The ground-state spin of Cr₉ as a strip of 7 edge-sharing triangles

All 9 sites are Cr³⁺ (s = 3/2). H = Σ J Sᵢ·Sⱼ over 15 bonds (model values, cm⁻¹):
J = 16 on 1–2, 2–3, 3–4, 4–5, 5–6, 6–7, 7–8, 8–9
J = 6 on 1–3, 2–4, 3–5, 4–6, 5–7, 6–8, 7–9
Without diagonalizing, which total spin from 1/2 to 27/2 has the least energy E(S)? M is the total Sᶻ.

Bounds are rounded outwards (lower ones down, upper ones up). Differences and the percentage come from the printed bounds.

Lieb–Mattis fails on the loop 1–2–3–1, with its 3 antiferromagnetic bonds. A best collinear state turns 2, 4, 6, 8 down and frustrates 1–3, 2–4, 3–5, 4–6, 5–7, 6–8, 7–9, for an energy −382.5 + 2×94.5 = −193.5 and |M| = 3/2. A matrix-product state certifies E(1/2) ≤ −298.45. Any sector with a lower bound above that is out.

Split H − 47M into solvable pieces, whose minima add up to a lower bound. S(A) sums the spins on the sites A, and a ⊗ b → c gives the sizes of two spins and of their sum. M′ is a piece's own M:
  8 S₁·S₂ − 16M′ is least at 3/2 ⊗ 3/2 → 1: 8×(−2.75) − 16×1 = −38; likewise S₈·S₉
  2 S₂·S₃ − 2M′ is least at 3/2 ⊗ 3/2 → 0: 2×(−3.75) − 2×0 = −7.5; likewise S₇·S₈
  4 S₃·S₄ − 7M′ is least at 3/2 ⊗ 3/2 → 1: 4×(−2.75) − 7×1 = −18; likewise S₆·S₇
  4 S₄·S₅ − 7M′ is least at 3/2 ⊗ 3/2 → 1: 4×(−2.75) − 7×1 = −18; likewise S₅·S₆
  2 S₂·S(1,3) − 5M′ is least at 3/2 ⊗ 3 → 3/2: 2×(−6) − 5×(3/2) = −19.5; likewise S₈·S(7,9)
  3 S(1,2,3)² − 15M′ is least at spin 3/2: 3×3.75 − 15×(3/2) = −11.25; likewise S(7,8,9)²
  3 S(2,3,4)² − 9M′ is least at spin 1/2: 3×0.75 − 9×(1/2) = −2.25; likewise S(6,7,8)²
  3 S(3,4,5)² − 9M′ is least at spin 1/2: 3×0.75 − 9×(1/2) = −2.25; likewise S(5,6,7)²
  3 S(4,5,6)² − 15M′ is least at spin 3/2: 3×3.75 − 15×(3/2) = −11.25
Bonds in several pieces get their full J: 8 + 6 + 2 = 16 on 1–2; 2×6 + 2×2 = 16 on 2–3; 2×6 + 4 = 16 on 3–4, 4–5 (and bonds equivalent by symmetry). The pieces' fields total 16 + 15 + 5 = 36 on 1, 9; 16 + 15 + 9 + 5 + 2 = 47 on 2, 8; 15 + 2×9 + 7 + 5 + 2 = 47 on 3, 7; 15 + 2×9 + 2×7 = 47 on 4, 5, 6. The field missing on single spins costs at most 2×11×(3/2) = 33. Subtract the squares' s(s+1) terms, 236.25. The sum is −2×38 − 2×7.5 − 2×18 − 2×18 − 2×19.5 − 2×11.25 − 2×2.25 − 2×2.25 − 11.25 − 33 − 236.25 = −514, so at M = S, E(S) ≥ −514 + 47S. That reaches −298.45 at S ≈ 4.59, and excludes S ≥ 11/2.

A moment bound minimizes ⟨H⟩ requiring only ⟨O†O⟩ ≥ 0 for spin polynomials O of a given degree (at degree 3, scalars and vectors on connected sites), and that S² acts as S(S+1) in the moments used. Optimality adds two facts about a sector's lowest state: ⟨[H, Sᵢ·Sⱼ×Sₖ]⟩ = 0, and ⟨[O, [H, O]]⟩ ≥ 0 for O = Σ c Sᵢ·Sⱼ. Certified bounds on E(S) (costs are for S = 1/2), with a dash where one wasn't run:
S | multiplets | degree 1 (20 moments, <0.1 s) ≥ | degree 2 (366, 0.2 s) ≥ | + optimality (366, 0.5 s) ≥ | + degree 3 (1839, 3 s) ≥ | trial ≤
1/2 | 2400 | −345.98 | −303.49 | −302.97 | −300.59 | −298.45
3/2 | 4269 | −348.38 | −302.05 | −301.71 | −299.88 | −298.35
5/2 | 5256 | −341.41 | −290.25 | – | – | –
7/2 | 5300 | −324.51 | −268.71 | – | – | –
9/2 | 4600 | −297.29 | – | – | – | –
The spins not listed are already excluded.

Degree 1 removes S = 9/2; degree 2 removes S = 5/2 and 7/2; optimality removes none; degree 3 removes none. E(1/2) is enclosed to 2.14 cm⁻¹ (0.72% of 298.45). The bounds don't decide between S = 1/2 and 3/2. The trial energy for S = 3/2 is 0.1 cm⁻¹ above that for 1/2, and E(3/2) is enclosed to 1.53.

Uncertified, symmetrized ⟨Sᵢ·Sⱼ⟩ at S = 1/2 in the last relaxation (trial state in brackets), for one bond of each symmetry class: −3.17 (−3.22) on 1–2, 1.25 (1.38) on 1–3, −2.20 (−2.20) on 2–3, 0.69 (0.89) on 2–4, −2.70 (−2.84) on 3–4, 0.80 (1.17) on 3–5, −2.47 (−2.52) on 4–5, 0.62 (0.86) on 4–6.